Effective mass along ∇x from the ground state's density, in a hexagonal lattice with plane group p6

In the infinite continuum, H = −∇² + (∇²√ρ)/√ρ has ground state √ρ, where

ρ = 1 + 0.1 C₁ − 0.15 C₂ − 0.15 C₃
C₁ = cos x + cos y + cos(x − y)
C₂ = cos(3x − 2y) + cos(2x + y) + cos(x − 3y)
C₃ = cos 3x + cos 3y + cos(3x − 3y)

The coordinates are the phases of the reciprocal basis vectors, in which ∇² = ∂x² + ∂x∂y + ∂y². For small k along ∇x the lowest band is φ|k|². Bound φ = m/m*, which is also a mean-field condensate's superfluid fraction at this density.

Bounds are rounded outwards (lower ones down, upper ones up). Percentages come from the printed numbers.

For periodic u, the state √ρ exp(iκ(x + u)) has energy κ²J, where J = ⟨ρ|∇(x + u)|²⟩ is a mean over the cell. The best u is exact to order κ², so φ = min J. Subdividing the cell proves 0.39 ≤ ρ ≤ 1.58, so φ ≥ 0.39. By Cauchy–Schwarz, any conserved current also gives a lower bound. A uniform one gives φ ≥ 1/⟨1/ρ⟩ ≥ 0.90. At fixed x, ρ averages to 1 + 0.1 cos x − 0.15 cos 3x, so the best u(x) gives the harmonic mean of that, φ ≤ 0.984.

Any u has a residual r = ∇·ρ∇(x + u), and correcting it would lower J by exactly ⟨r (−∇·ρ∇)⁻¹ r⟩. Replacing ρ there by its extremes puts the minimum between J − R/0.39 and J − R/1.58, where R = ⟨r (−∇²)⁻¹ r⟩. These 40 waves are needed, with −∇²f = tf:

wave | t | mean square
f₁ = sin x | 1 | 1/2
f₂ = sin(x − y) | 1 | 1/2
f₃ = sin y | 1 | 1/2
f₄ = sin(3x − 2y) | 7 | 1/2
f₅ = sin(2x + y) | 7 | 1/2
f₆ = sin(x − 3y) | 7 | 1/2
f₇ = sin 3x | 9 | 1/2
f₈ = sin(3x − 3y) | 9 | 1/2
f₉ = sin 3y | 9 | 1/2
f₁₀ = sin(2x − y) | 3 | 1/2
f₁₁ = sin(x + y) | 3 | 1/2
f₁₂ = sin 2x | 4 | 1/2
f₁₃ = sin(2x − 2y) | 4 | 1/2
f₁₄ = sin 2y | 4 | 1/2
f₁₅ = sin(3x − y) | 7 | 1/2
f₁₆ = sin(2x − 3y) | 7 | 1/2
f₁₇ = sin(x + 2y) | 7 | 1/2
f₁₈ = sin(4x − 2y) | 12 | 1/2
f₁₉ = sin(2x + 2y) | 12 | 1/2
f₂₀ = sin(4x − y) | 13 | 1/2
f₂₁ = sin(4x − 3y) | 13 | 1/2
f₂₂ = sin(3x + y) | 13 | 1/2
f₂₃ = sin(x + 3y) | 13 | 1/2
f₂₄ = sin(x − 4y) | 13 | 1/2
f₂₅ = sin 4x | 16 | 1/2
f₂₆ = sin(5x − 2y) | 19 | 1/2
f₂₇ = sin(3x − 5y) | 19 | 1/2
f₂₈ = sin(2x + 3y) | 19 | 1/2
f₂₉ = sin(5x − y) | 21 | 1/2
f₃₀ = sin(4x − 5y) | 21 | 1/2
f₃₁ = sin(x + 4y) | 21 | 1/2
f₃₂ = sin(6x − 3y) | 27 | 1/2
f₃₃ = sin(3x + 3y) | 27 | 1/2
f₃₄ = sin(6x − 2y) | 28 | 1/2
f₃₅ = sin(6x − 4y) | 28 | 1/2
f₃₆ = sin(4x + 2y) | 28 | 1/2
f₃₇ = sin(2x + 4y) | 28 | 1/2
f₃₈ = sin(6x − 5y) | 31 | 1/2
f₃₉ = sin(5x + y) | 31 | 1/2
f₄₀ = sin 6x | 36 | 1/2

∇x·∇C₁ = −f₁ − 0.5 f₂ − 0.5 f₃, ∇x·∇C₂ = −2 f₄ − 2.5 f₅ + 0.5 f₆ and ∇x·∇C₃ = −3 f₇ − 1.5 f₈ − 1.5 f₉. So u = 0 has r = −0.1 f₁ − 0.05 f₂ − 0.05 f₃ + 0.3 f₄ + 0.375 f₅ − 0.075 f₆ + 0.45 f₇ + 0.225 f₈ + 0.225 f₉ and R = 0.1²×(1/2)/1 + 0.05²×(1/2)/1 + 0.05²×(1/2)/1 + 0.3²×(1/2)/7 + 0.375²×(1/2)/7 + 0.075²×(1/2)/7 + 0.45²×(1/2)/9 + 0.225²×(1/2)/9 + 0.225²×(1/2)/9 ≈ 0.04125, giving 0.894 ≤ φ ≤ 0.974, which gains nothing from below. Next vary u in f₁, f₄, f₅ and f₇.

−∇·(C₁∇f₁) = (1/4) f₂ + (1/4) f₃ + (3/4) f₁₀ + (3/4) f₁₁ + f₁₂
−∇·(C₂∇f₁) = (3/4) f₉ + (3/4) f₁₁ + (1/2) f₁₃ + (1/4) f₁₆ + (3/2) f₁₈ + (7/4) f₂₂
−∇·(C₃∇f₁) = −(1/4) f₆ + f₁₂ + (1/4) f₁₆ + (5/4) f₂₁ + (5/4) f₂₃ + 2 f₂₅
−∇·(C₁∇f₄) = (15/4) f₈ + (9/4) f₁₀ + (5/2) f₁₃ + (13/4) f₁₅ + (9/2) f₁₈ + (19/4) f₂₁
−∇·(C₂∇f₄) = (7/4) f₅ + (7/4) f₆ + (21/4) f₂₉ + (21/4) f₃₀ + 7 f₃₅
−∇·(C₃∇f₄) = −(1/4) f₃ − (1/2) f₁₄ + (11/4) f₂₂ + (17/4) f₂₇ + (13/2) f₃₄ + (29/4) f₃₈
−∇·(C₁∇f₅) = (15/4) f₇ + (9/4) f₁₁ + (5/2) f₁₂ + (13/4) f₁₇ + (9/2) f₁₉ + (19/4) f₂₂
−∇·(C₂∇f₅) = (7/4) f₄ − (7/4) f₆ + (21/4) f₂₉ + (21/4) f₃₁ + 7 f₃₆
−∇·(C₃∇f₅) = (1/4) f₂ + (1/2) f₁₃ − (11/4) f₂₄ + (17/4) f₂₆ + (13/2) f₃₇ + (29/4) f₃₉
−∇·(C₁∇f₇) = (15/4) f₅ + 3 f₁₂ + (15/4) f₁₅ + (21/4) f₂₀ + (21/4) f₂₂ + 6 f₂₅
−∇·(C₂∇f₇) = (3/4) f₂ + (3/2) f₁₄ + (15/4) f₂₁ + (21/4) f₂₈ + (15/2) f₃₄ + (33/4) f₃₉
−∇·(C₃∇f₇) = (9/4) f₈ + (9/4) f₉ + (27/4) f₃₂ + (27/4) f₃₃ + 9 f₄₀

With coefficients c₁, c₄, c₅ and c₇, J = 1 + 0.1 c₁ − 0.3 c₄ − 0.375 c₅ − 0.45 c₇ + 0.5 c₁² + 3.5 c₄² − 0.2625 c₄c₅ + 3.5 c₅² + 0.375 c₅c₇ + 4.5 c₇². Near its minimum, u = −0.1 f₁ + 0.04 f₄ + 0.05 f₅ + 0.05 f₇ has J ≈ 0.9678 and
r = −0.04 f₂ − 0.049 f₃ + 0.033125 f₄ + 0.01675 f₅ − 0.073875 f₆ − 0.01875 f₇ + 0.226875 f₈ + 0.230625 f₉ − 0.0015 f₁₀ − 0.015 f₁₁ − 0.0325 f₁₂ − 0.01375 f₁₃ + 0.00825 f₁₄ − 0.03175 f₁₅ − 0.0075 f₁₆ − 0.01625 f₁₇ − 0.0405 f₁₈ − 0.0225 f₁₉ − 0.02625 f₂₀ − 0.009625 f₂₁ − 0.05975 f₂₂ − 0.01875 f₂₃ − 0.020625 f₂₄ − 0.06 f₂₅ + 0.031875 f₂₆ + 0.0255 f₂₇ + 0.039375 f₂₈ + 0.070875 f₂₉ + 0.0315 f₃₀ + 0.039375 f₃₁ + 0.050625 f₃₂ + 0.050625 f₃₃ + 0.09525 f₃₄ + 0.042 f₃₅ + 0.0525 f₃₆ + 0.04875 f₃₇ + 0.0435 f₃₈ + 0.11625 f₃₉ + 0.0675 f₄₀.
Then R ≈ 0.00998 (its largest parts being 30% from f₉, 29% from f₈ and 12% from f₃), so 0.942 ≤ φ ≤ 0.962. The best u has the symmetry of ∇x·∇ρ, and all such waves up to a cutoff give:

symmetrized waves in u | J ≤ | φ ≥ | φ ≤ | width/(1 − φ) | time
18 with t ≤ 9 | 0.9593 | 0.9543 | 0.9580 | 8.6% | 8 ms
42 with t ≤ 21 | 0.9583 | 0.9556 | 0.9577 | 4.9% | 1 ms
93 with t ≤ 49 | 0.95714 | 0.95696 | 0.95710 | 0.33% | 2 ms
210 with t ≤ 112 | 0.9570571 | 0.9570532 | 0.9570562 | 0.0070% | 12 ms
372 with t ≤ 201 | 0.95705534 | 0.95705522 | 0.95705531 | 0.00021% | 16 ms

So 1.04487169 ≤ m*/m ≤ 1.04487179. Second order in ρ − 1 gives 1 − 0.04125, which is provably too high, by about 3.9% of 1 − φ.

Changing the modulation gives:

ρ | second order | certified φ
1 + 0.05 C₁ − 0.075 C₂ − 0.075 C₃ | 0.9897 | [0.9896, 0.9897]
1 − 0.05 C₁ + 0.075 C₂ + 0.075 C₃ | 0.9897 | [0.9894, 0.9895]
1 − 0.15 C₂ − 0.15 C₃ | 0.9663 | [0.9624, 0.9625]
1 + 0.1 C₁ − 0.15 C₃ | 0.9756 | [0.9741, 0.9742]
1 + 0.1 C₁ − 0.15 C₂ | 0.9756 | [0.9742, 0.9743]